Handy–Bessis bounds for the potential 8/r³ − 5/r (five dimensions, ℓ = 3)

A particle in five dimensions has H = ½p² + V(r), with V = 8/r³ − 5/r and ħ = m = 1. Its angular momentum is ℓ = 3. The continuous spectrum starts at 0. Bound the lowest level of this sector, E₀.

Bounds, including derived ones, are rounded outwards (lower ones down, upper ones up). Widths and widening factors come from the printed numbers.

The reduced radial function u obeys −0.5u″ + Uu = Eu, with U = 8r⁻³ + 10r⁻² − 5r⁻¹, and vanishes at the origin faster than any power. The lowest state has no node, so μₜ = ∫rᵗu dr are the moments of a positive measure. For a test function h, (H − E)h = R with
  R = −0.5h″ + (−5r⁻¹ + 10r⁻² + 8r⁻³ − E)h.
At E = E₀, ∫Ru dr = 0. Taking h = rᵗ for any integer t gives
  −Eμₜ − 5μₜ₋₁ − 0.5(t + 4)(t − 5)μₜ₋₂ + 8μₜ₋₃ = 0
With μ₀ = 1, in terms of E, μ₁ and μ₋₁,
  μ₋₃ = (−25 + 4E − 5Eμ₁ + 70μ₋₁)/32
  μ₋₄ = (325 − 36E + 65Eμ₁ − 830μ₋₁ + 32Eμ₋₁)/256
  μ₋₂ = 0.625 + 0.125Eμ₁ − 1.25μ₋₁
  μ₋₅ = (−3275 + 572E − 655Eμ₁ + 32E²μ₁ + 8610μ₋₁ − 544Eμ₋₁)/2048

Their Hankel matrix must be positive, also when weighted by r. Where that fails, some h has R > 0, which the integral above forbids at E₀. At E = −0.49,
  h = r³ − 30r² + 240r − 30 − 1400r⁻¹ + 2000r⁻²
  h″ = 6r − 60 − 2800r⁻³ + 12000r⁻⁴
  R = 0.49r³ − 19.7r² + 274.6r − 1476.7 + 1624r⁻¹ + 9600r⁻² − 22840r⁻³ + 2800r⁻⁴ + 16000r⁻⁵
R is positive for r > 0, with minimum 0.36 at r ≈ 5.23. As h > 0 too, the local energy E + R/h exceeds E, and E₀ > −0.49 (Barta).
At E = −0.37,
  h = r⁴ − 50r³ + 940r² − 7800r + 26610 − 38500r⁻¹ + 20000r⁻² + 3000r⁻³
  h″ = 12r² − 300r + 1880 − 77000r⁻³ + 120000r⁻⁴ + 36000r⁻⁵
  R = 0.37r⁴ − 23.5r³ + 601.8r² − 7928r + 56905.7 − 217775r⁻¹ + 403600r⁻² − 232510r⁻³ − 183000r⁻⁴ + 172000r⁻⁵ + 24000r⁻⁶
R is positive for r > 0, with minimum 0.99 at r ≈ 3.55. Here h changes sign at r ≈ 2.86 and 13.2. Kept only where h < 0, so that hR < 0, the test function is a trial state of energy below E, so E₀ < −0.37.
The table has the best bounds found as more moments are used, each with an exactly checked h. Diagonalization guides the search for E. The interval's width is relative to the first excitation energy in this sector, E₁ − E₀ ≈ 0.126.

moments | matrix size | E₀ | width | seconds
r⁻³ to r | 3 | ≥ −0.537 | — | 0.02
r⁻⁴ to r² | 4 | ≥ −0.537 | — | 0.02
r⁻⁵ to r³ | 5 | ≥ −0.472 | — | 0.03
r⁻⁶ to r⁴ | 6 | [−0.467, −0.389] | 0.62 | 0.05
r⁻⁷ to r⁵ | 7 | [−0.453, −0.411] | 0.33 | 0.06
r⁻⁸ to r⁶ | 8 | [−0.447, −0.415] | 0.25 | 0.07
r⁻⁹ to r⁷ | 9 | [−0.447, −0.429] | 0.14 | 0.07
r⁻¹¹ to r⁹ | 11 | [−0.4386, −0.4353] | 0.026 | 0.1
r⁻¹³ to r¹¹ | 13 | [−0.4370, −0.4357] | 0.010 | 0.2
r⁻¹⁵ to r¹³ | 15 | [−0.43659, −0.43610] | 0.0039 | 0.2
r⁻¹⁷ to r¹⁵ | 17 | [−0.436457, −0.43638] | 6.1×10⁻⁴ | 0.4
r⁻²¹ to r¹⁹ | 21 | [−0.436443, −0.4364288] | 1.1×10⁻⁴ | 0.7

With moments from r⁻¹¹ to r⁹: leaving out the matrix weighted by r widens the interval to [−0.4388, −0.426], by a factor of 3.9.

Let E* be the lowest level for ℓ = 4. With test functions h,
  R = −0.5h″ + (−5r⁻¹ + 15r⁻² + 8r⁻³ − E)h
  −Eμₜ − 5μₜ₋₁ − 0.5(t + 5)(t − 6)μₜ₋₂ + 8μₜ₋₃ = 0
  μ₋₃ = (−75 + 8E − 15Eμ₁ + 265μ₋₁)/64
  μ₋₄ = (625 − 56E + 125Eμ₁ − 2155μ₋₁ + 32Eμ₋₁)/256
  μ₋₂ = 0.625 + 0.125Eμ₁ − 1.875μ₋₁
At E = −0.36,
  h = r³ − 30r² + 200r + 1160 − 7000r⁻¹ + 10000r⁻²
  h″ = 6r − 60 − 14000r⁻³ + 60000r⁻⁴
  R = 0.36r³ − 15.8r² + 234r − 994.4 − 5560r⁻¹ + 57600r⁻² − 138720r⁻³ + 64000r⁻⁴ + 80000r⁻⁵
R is positive for r > 0, with minimum 0.88 at r ≈ 7.22. Also h > 0, so E* > −0.36.
At E = −0.28,
  h = r⁴ − 70r³ + 1810r² − 20500r + 95100 − 176000r⁻¹ + 80000r⁻² + 100000r⁻³
  h″ = 12r² − 420r + 3620 − 352000r⁻³ + 480000r⁻⁴ + 1200000r⁻⁵
  R = 0.28r⁴ − 24.6r³ + 865.8r² − 15622r + 153908 − 817800r⁻¹ + 2164900r⁻² − 2075200r⁻³ − 948000r⁻⁴ + 1540000r⁻⁵ + 800000r⁻⁶
R is positive for r > 0, with minimum 1.8 at r ≈ 14.5. Here h changes sign at r ≈ 4.22 and 18.5, so E* < −0.28.
Moments from r⁻²¹ to r¹⁹ put E* in [−0.323612, −0.3236034], and E* − E₀ in [0.1128168, 0.1128396].